Ising trigonal bipyramid of five spins with a staggered mode

With Pauli matrices X, Y, Z, and no cut-off on the quanta, whose energy is the unit,
H = h + a†a + gV(a + a†), g = 0.4,
h = 0.5(X₁ + X₂ + X₃ + X₄ + X₅) + 0.5(Z₁Z₂ + Z₁Z₃ + Z₁Z₄ + Z₁Z₅ + Z₂Z₃ + Z₂Z₄ + Z₂Z₅ + Z₃Z₄ + Z₃Z₅),
V = Z₁ − Z₂ − Z₃ − Z₄ − Z₅.
Enclose the lowest energy E.

Bounds are rounded outwards (lower ones down, upper ones up). Gaps come from the printed numbers.

h has the lowest level −3.087. With |A|² = A†A, dropping |a + gV|² leaves h − 0.16V² ≥ −4.453, where
V² = 5 − 2(Z₁Z₂ + Z₁Z₃ + Z₁Z₄ + Z₁Z₅ − Z₂Z₃ − Z₂Z₄ − Z₂Z₅ − Z₃Z₄ − Z₃Z₅ − Z₄Z₅).
The bound ignores the commutators
C = [h, V] = −i(Y₁ − Y₂ − Y₃ − Y₄ − Y₅),
D = [V, C] = −2(X₁ + X₂ + X₃ + X₄ + X₅),
C†C = 5 − 2(Y₁Y₂ + Y₁Y₃ + Y₁Y₄ + Y₁Y₅ − Y₂Y₃ − Y₂Y₄ − Y₂Y₅ − Y₃Y₄ − Y₃Y₅ − Y₄Y₅).

Eigenstates have ⟨[H, Va]⟩ = ⟨(C − V)a − gV²⟩ = 0. Adding cg times this and its adjoint turns the square into |a + g(1 − c)V − gcC|², and leaves h − g²[(1 + c²)V² − c(1 − c)D + c²C†C]. Its lowest level, a lower bound on E for any c, is at least −4.425 at c = 0.03, −4.410 at 0.05, −4.389 at 0.1, −4.391 at 0.15 and −4.416 at 0.2 (near the best of eleven values tried, 10 ms in all). For c = 0.1 the operator is
h − 0.1616V² + 0.0144D − 0.0016C†C = −0.816 + 0.4712(X₁ + X₂ + X₃ + X₄ + X₅) + 0.0032(Y₁Y₂ + Y₁Y₃ + Y₁Y₄ + Y₁Y₅ − Y₂Y₃ − Y₂Y₄ − Y₂Y₅ − Y₃Y₄ − Y₃Y₅ − Y₄Y₅) + 0.8232(Z₁Z₂ + Z₁Z₃ + Z₁Z₄ + Z₁Z₅) + 0.1768(Z₂Z₃ + Z₂Z₄ + Z₂Z₅ + Z₃Z₄ + Z₃Z₅) − 0.3232Z₄Z₅.

The adiabatic bound works with the coordinate q = (a + a†)/2 instead. The zero-point energy of an oscillator of frequency κ gives a†a ≥ (1 − κ²)q² − (1 − κ)/2, and what is left can be minimized at each q. The lowest level of h + 0.8qV is concave in q, so it lies above its chords, and its slope is at most 4 in size. At q = 0, ±0.4, …, ±2.4 it is at least −3.087, −3.558, −4.417, −5.47, −6.702, −8.08, −9.545. With κ = 0.1 the worst piece is −1.19 − 3.445q + 0.99q² − 0.45, at q ≈ 1.740, so E ≥ −4.637. A finer and wider grid gives −4.625 at κ = 0.1, and a coherent state at q = 1.7 gives E ≤ −4.144.

Ritz gives −3.489 with 1 quantum, −3.733 with 2, −4.026 with 4, −4.214 with 8 and −4.2294822 with 16. From below, E ≥ x if every 32×32 pivot Fₙ = h + n − x − (n + 1)g²VFₙ₊₁⁻¹V is positive, where a completed square shows Fₙ ≥ n/2 for large n. With that and Ritz at 29 quanta, E is in [−4.2294834, −4.2294833] (70 ms). Relative to the shift from h's level (≈ 1.14) the gaps are 20% (square), 14% (commutator) and 35% (adiabatic).

uncertified means | h | V² | D | C†C
lowest level at c = 0 | −2.00 | 15.30 | 6.61 | 2.80
at c = 0.1 | −1.88 | 16.05 | 6.29 | 2.96
Ritz state, with ⟨a†a⟩ ≈ 2.6 | −1.52 | 17.44 | 5.12 | 5.61

As g varies, with the lower bounds on the left:
g | square | commutator (c) | adiabatic (κ) | E | coherent state
0.1 | −3.136 | −3.126 (0.25) | −3.154 (0.88) | [−3.115, −3.114] | −3.086
0.2 | −3.298 | −3.260 (0.2) | −3.355 (0.6) | [−3.211, −3.210] | −3.087
0.3 | −3.648 | −3.574 (0.2) | −3.740 (0.3) | [−3.456, −3.455] | −3.319
0.4 | −4.453 | −4.389 (0.1) | −4.625 (0.1) | [−4.230, −4.229] | −4.144
0.6 | −8.766 | −8.753 (0.03) | −9.196 (0.05) | [−8.707, −8.706] | −8.697
0.8 | −15.633 | −15.628 (0.02) | −16.104 (0) | [−15.606, −15.605] | −15.603